Magnetization curves of an Ising model on the oblique lattice, with J₁, J₂, J₃, J₄ and J₅′

The infinite oblique lattice consists of the integer points (x, y), with metric R² = 3x² + 2xy + 4y². Each site has a spin σ = ±1, and H = Σ J σᵢσⱼ, counting each pair once, with couplings labelled by symmetry class.

class | R² | example | pairs per site
1 | 3 | (0,0) to (1,0) | 1
2 | 4 | (0,0) to (0,1) | 1
3 | 5 | (1,0) to (0,1) | 1
4 | 9 | (0,0) to (1,1) | 1
5′ | 12 | (0,0) to (2,0), a site at its midpoint | 1

Bound the least energy per site E₀ at each magnetization M from 0 to 1, for (J₁, J₂, J₃, J₄, J₅′) = (−8, 7, 2, 8, 7), (20, 13, 12, 9, 8), (5, 4, 2, 3, 1), (3, 2, 1, 1, 1) and (5, 1, 1, 1, 1).

With spatial averages M = ⟨σ⟩ and C = ⟨σᵢσⱼ⟩, the energy per site is E = J₁C₁ + J₂C₂ + J₃C₃ + J₄C₄ + J₅′C₅′. An inequality that holds in every state of a small cluster can be averaged over all the cluster's symmetry images. That makes it a linear constraint on these moments in any configuration, periodic or not. Below, a, b, c, … are the values on a cluster's sites, in order, and brackets give the classes of their pairs. Coexisting domains of two structures attain the chord between their points (M, E). Kanamori's method proves a chord to be E₀ by writing E minus the chord as a sum of nonnegative terms.

For (−8, 7, 2, 8, 7), E = −8C₁ + 7C₂ + 2C₃ + 8C₄ + 7C₅′. A search of periodic cells suggests these structures, with moments (M, C₁, C₂, C₃, C₄, C₅′):
I: σ = −1 only where y ≡ 0 mod 2 (2-site cell); (0, 1, −1, −1, −1, 1); E = −18
II: σ = −1 only where 2x − y ≡ 0, 2 mod 5 (5-site cell); (1/5, 1/5, −3/5, 1/5, −3/5, −3/5); E = −72/5
III: σ = −1 only where x + 3y ≡ 0, 1 mod 6 (6-site cell); (1/3, 1/3, −1/3, −1/3, −1/3, −1/3); E = −32/3
IV: σ = +1 everywhere; (1, 1, 1, 1, 1, 1); E = 16

On the pair a (0,0), b (1,1) [in class 4], L₁ = ⟨(1−a)(1−b)⟩ = 1 − 2M + C₄ ≥ 0.
On (0,0), (0,1) [in class 2], L₂ = ⟨(1−a)(1−b)⟩ = 1 − 2M + C₂ ≥ 0.
On the straight row a (0,0), b (1,0), c (2,0) [ab, bc in class 1; ac in 5′], ⟨(a−b+c)²⟩ = 3 − 4C₁ + 2C₅′ ≥ 1, as the sum is odd, so L₃ = 1 − 2C₁ + C₅′ ≥ 0.
On (0,0), (2,0), (1,1) [bc in 3; ac in 4; ab in 5′], (a+b+c)² ≥ 1 gives L₄ = 1 + C₃ + C₄ + C₅′ ≥ 0.
On (0,0), (1,0), (1,1) [ab in 1; bc in 2; ac in 4], (a+b+c)² ≥ 1 gives L₅ = 1 + C₁ + C₂ + C₄ ≥ 0.
Chord I–II is exact, as E − (18M − 18) = 4L₁ + 5L₂ + 5L₃ + 2L₄ + 2L₅ ≥ 0.
On (0,0), (2,0) [in class 5′], L₆ = ⟨(1−a)(1−b)⟩ = 1 − 2M + C₅′ ≥ 0.
Chord II–III is exact, as E − (28M − 20) = 6L₁ + 7L₂ + 4L₃ + 2L₄ + L₆ ≥ 0.
On (1,0), (0,1) [in class 3], L₇ = ⟨(1−a)(1−b)⟩ = 1 − 2M + C₃ ≥ 0.
Chord III–IV is exact, as E − (40M − 24) = 8L₁ + 7L₂ + 4L₃ + 3L₆ + 2L₇ ≥ 0.

So in a field, with energy E − hM, M = 0 for 0 < h < 18, M = 1/5 for 18 < h < 28, M = 1/3 for 28 < h < 40 and M = 1 for h > 40. A linear program at fixed M also bounds E₀, starting from the range that the one-site moment leaves each term alone (Fréchet's inequalities). The table gives its bound at the M of I, II and III as larger clusters are admitted, and the worst gap there, relative to the 18 by which I beats a random arrangement with the same M, which has E = 0.

M | 0 | 1/5 | 1/3 | gap
each term alone (Fréchet) | −32 | −112/5 | −16 | 78%
plus L on ≤ 3 sites | −18 | −72/5 | −32/3 | 0

For (20, 13, 12, 9, 8), E = 20C₁ + 13C₂ + 12C₃ + 9C₄ + 8C₅′. The candidates are:
V: σ = −1 only where x + 2y ≡ 0, 1 mod 4 (4-site cell); (0, 0, −1, 0, 0, −1); E = −21
VI: σ = −1 only where 2x + y ≡ 0, 2 mod 5 (5-site cell); (1/5, 1/5, −3/5, −3/5, 1/5, −3/5); E = −14
VII: σ = −1 only where x − y ≡ 0 mod 3 (3-site cell); (1/3, −1/3, −1/3, −1/3, 1, −1/3); E = −26/3
VIII: σ = −1 only where x + 2y ≡ 0 mod 4 (4-site cell); (1/2, 0, 0, 0, 0, 0); E = 0
IV: M = 1, E = 62

On (0,0), (1,0), (0,1) [ab in 1; ac in 2; bc in 3], (a+b+c)² ≥ 1 gives L₈ = 1 + C₁ + C₂ + C₃ ≥ 0.
On a (−1,0), b (0,0), c (1,0), d (0,1) [ab, bc in 1; bd in 2; cd in 3; ad in 4; ac in 5′], ⟨(a+b+c+d−1)²⟩ = 5 − 8M + 4C₁ + 2C₂ + 2C₃ + 2C₄ + 2C₅′ ≥ 1, so L₉ = 2 − 4M + 2C₁ + C₂ + C₃ + C₄ + C₅′ ≥ 0.
On the parallelogram a (0,0), b (1,0), c (0,1), d (1,1) [ab, cd in 1; ac, bd in 2; bc in 3; ad in 4], ⟨(a+b+c+d−1)²⟩ = 5 − 8M + 4C₁ + 4C₂ + 2C₃ + 2C₄ ≥ 1, so L₁₀ = 2 − 4M + 2C₁ + 2C₂ + C₃ + C₄ ≥ 0.
Chord V–VI is exact, as E − (35M − 21) = (1/2)L₂ + (1/2)L₄ + 3L₈ + (15/2)L₉ + L₁₀ ≥ 0.
Chord VI–VII is exact, as E − (40M − 22) = L₂ + L₇ + 2L₈ + 8L₉ + L₁₀ ≥ 0.
On (0,0), (1,0) [in class 1], L₁₁ = ⟨(1−a)(1−b)⟩ = 1 − 2M + C₁ ≥ 0.
Chord VII–VIII is exact, as E − (52M − 26) = 3L₂ + 3L₇ + 8L₉ + L₁₀ + 2L₁₁ ≥ 0.
Chord VIII–IV is exact, as E − (124M − 62) = 9L₁ + 13L₂ + 8L₆ + 12L₇ + 20L₁₁ ≥ 0.
So M = 0 for 0 < h < 35, M = 1/5 for 35 < h < 40, M = 1/3 for 40 < h < 52, M = 1/2 for 52 < h < 124 and M = 1 for h > 124. At M = 0 the linear program's bound, with Fréchet's inequalities always kept, drops from −21 to −64/3 without L₄, −24 without L₈ and −28 without L₉. No other single L matters there.

For (5, 4, 2, 3, 1), E = 5C₁ + 4C₂ + 2C₃ + 3C₄ + C₅′. The candidates are:
IX: σ = −1 only where x ≡ 0 mod 2 (2-site cell); (0, −1, 1, −1, −1, 1); E = −5
X: σ = −1 only where x + y ≡ 0 mod 3 (3-site cell); (1/3, −1/3, −1/3, 1, −1/3, −1/3); E = −7/3
VIII: M = 1/2, E = 0
IV: M = 1, E = 15

Chord IX–X is exact, as E − (8M − 5) = L₅ + L₉ + L₁₀ ≥ 0.
Chord X–VIII is exact, as E − (14M − 7) = L₁ + L₂ + L₉ + L₁₀ + L₁₁ ≥ 0.
Chord VIII–IV is exact, as E − (30M − 15) = 3L₁ + 4L₂ + L₆ + 2L₇ + 5L₁₁ ≥ 0.
So M = 0 for 0 < h < 8, M = 1/3 for 8 < h < 14, M = 1/2 for 14 < h < 30 and M = 1 for h > 30. At M = 0 the linear program's bound drops from −5 to −6 without L₅ and −6 without L₉. No other single L matters there.

For (3, 2, 1, 1, 1), E = 3C₁ + 2C₂ + C₃ + C₄ + C₅′. The candidates are:
V: M = 0, E = −3
VII: M = 1/3, E = −4/3
VIII: M = 1/2, E = 0
IV: M = 1, E = 8

On the sites of L₃, (a+b+c)² ≥ 1 gives L₁₂ = 1 + 2C₁ + C₅′ ≥ 0.
Chord V–VII is exact, as E − (5M − 3) = (1/2)L₂ + (1/2)L₉ + (1/2)L₁₀ + (1/2)L₁₂ ≥ 0.
Chord VII–VIII is exact, as E − (8M − 4) = L₂ + L₉ + L₁₁ ≥ 0.
Chord VIII–IV is exact, as E − (16M − 8) = L₁ + 2L₂ + L₆ + L₇ + 3L₁₁ ≥ 0.
So M = 0 for 0 < h < 5, M = 1/3 for 5 < h < 8, M = 1/2 for 8 < h < 16 and M = 1 for h > 16. At M = 0 the linear program's bound drops from −3 to −4 without L₁₂. No other single L matters there.

For (5, 1, 1, 1, 1), E = 5C₁ + C₂ + C₃ + C₄ + C₅′. The candidates are:
IX: M = 0, E = −5
VIII: M = 1/2, E = 0
IV: M = 1, E = 9

Chord IX–VIII is exact, as E − (10M − 5) = L₉ + 3L₁₁ ≥ 0.
Chord VIII–IV is exact, as E − (18M − 9) = L₁ + L₂ + L₆ + L₇ + 5L₁₁ ≥ 0.
So M = 0 for 0 < h < 10, M = 1/2 for 10 < h < 18 and M = 1 for h > 18.

The searches whose results were kept took 0.02 s, with candidate clusters and inequalities already listed.